Zero-point energy of ¹³⁹La¹H from local energies

The ¹Σ⁺ state of ¹³⁹La¹H, not rotating, is modelled in cm⁻¹ on the whole line by

H = −16.85 d²/dx² + V, V = 30900y² − 1600y³ + 1400y⁴, y = 1 − e⁻ˣ < 1.

Here x = 1(r − 2.052) for a bond length r in Å, and the reduced mass 1.0006 u gives the kinetic coefficient K = 16.85. V was fitted to CCSD(T)/def2-TZVPP energies from 1.60 to 2.99 Å (rms error 3 cm⁻¹ about its unrounded minimum) and made to keep a single well outside that range; the rounded numbers define H.

Enclose the lowest eigenvalue E₀, and test the spectroscopic formulas for ¹³⁹La¹H against it. All claims are about this model, not about experiment.

Bounds, including any figure marked "at least", are rounded outwards (lower ones down, upper ones up). Slacks and percentages come from the printed numbers.

Expanding, V = 30900(x² − 1.052x³ + 0.7063x⁴ + …). Perturbation theory then gives levels Y₀₀ + ωₑ(v + ½) − ωₑxₑ(v + ½)², with ωₑ = 2√(16.85·30900) = 1443.14240, ωₑxₑ = 17.09830 and Dunham's constant Y₀₀ = 0.38547.

A Morse curve D(y − η)² has levels (2v + 1)√(KD)(1 − η) − K(v + ½)². With D = 30456 and η = 0.00013, V minus that curve is about −0.0005147 + 7.919y + 444y² − 1600y³ + 1400y⁴, which is at least −0.04 (lowest at y = −0.009). So

E₀ ≥ √(16.85·30456)·0.99987 − 16.85/4 − 0.04 ≥ 712.0.

For A = d/dx + W(y), H = K A†A + U with U = V − KW² + K(1 − y)dW/dy, so E₀ ≥ min U. A linear W repeats the Morse comparison. A term wy² in W would cancel the −1600y³ at w ≈ −1.11, and keeps U bounded below for |w| < √(1400/16.85) = 9.12. Take

W = −0.5258 + 42.86y − 1.103y²,
U ≈ 717.533 + 0.09396y − 35.48y² − 6.847y³ + 1380y⁴.

U has minima 717.304 at y = −0.112 and 717.305 at y = 0.115, so E₀ ≥ 717.30. That removes 93% of the Morse bound's slack. It is still 0.38 under the best upper bound below, 717.675854. In an uncertified grid solution the discarded K⟨A†A⟩ accounts for 0.00050 cm⁻¹, and the rest is the mean of U above the bound.

From above, take φ = exp(−42.36x − 42.9e⁻ˣ). Integrating by parts, 85.8⟨yⁿ⁺¹⟩ = (1.08 − n)⟨yⁿ⟩ + n⟨yⁿ⁻¹⟩, so ⟨y⟩ = 0.01259, ⟨y²⟩ = 0.011666748, ⟨y³⟩ = 0.00016831 and ⟨y⁴⟩ = 0.00040416. The kinetic energy is 16.85·42.36/2, and

E₀ ≤ ⟨H⟩ ≈ 356.88300 + 360.50252 − 0.26930 + 0.56583, at most 717.6821.

The local energy Hφ/φ ≈ 717.95 + 57.83y − 110.9y² − 1600y³ + 1400y⁴ has variance σ² = 29.519. Also V ≥ 30480(y − 0.0004)² − 1, which puts E₁ above 2110. Temple's inequality, E₀ ≥ ⟨H⟩ − σ²/(E₁ − ⟨H⟩), then lowers ⟨H⟩ by 29.519/(2110 − 717.6821) ≈ 0.02120, to E₀ ≥ 717.6608.

Now multiply φ by a polynomial F(y). Any positive ψ gives Barta's bound E₀ ≥ min Hψ/ψ, which is the factorization with W = −ψ′/ψ; a linear program chooses F for it. Temple's bound uses the F of lowest energy (Ritz's). Each slack is the distance below 717.675854, relative to the anharmonic shift |E₀ − ωₑ/2| = 3.90.

degree ≤ | Barta | slack | Temple | slack | Ritz (upper) | time
0 | 432.0 | 7330% | 717.6608 | 0.39% | 717.6821 | 300 ms
2 | 464.8 | 6480% | 717.661 | 0.38% | 717.6819 | 400 ms
4 | none better | – | 717.675852 | 5.1×10⁻⁵% | 717.675854 | 500 ms
6 | none better | – | 717.675853 | 2.6×10⁻⁵% | 717.675854 | 0.96 s
8 | none better | – | 717.675853 | 2.6×10⁻⁵% | 717.675854 | 1.7 s

As x → ∞ (y → 1) the local energy tends to V(1) − Kp² = 30700 − 16.85·42.36² = 464.87224 for every F that is positive at y = 1, because φ decays faster than the true state. No Barta bound of this form can pass that value.

No Barta bound in the table passes Temple's for φ alone. For ¹³⁹La¹H the best enclosure is 717.675853 ≤ E₀ ≤ 717.675854 cm⁻¹. Hence ωₑ/2 = 721.57 is too high by at least 3.8, ωₑ/2 − ωₑxₑ/4 = 717.297 is too low by at least 0.37 and ωₑ/2 − ωₑxₑ/4 + Y₀₀ = 717.68210 is too high by at least 0.0062.

Gaps and ratios use the printed bounds unless stated. Intermediate decimals and uncertified values are each rounded from full precision, but the tested formulas use the printed constants. The final lower bound is the table's at degree 6, and the worked certificates are lower rungs.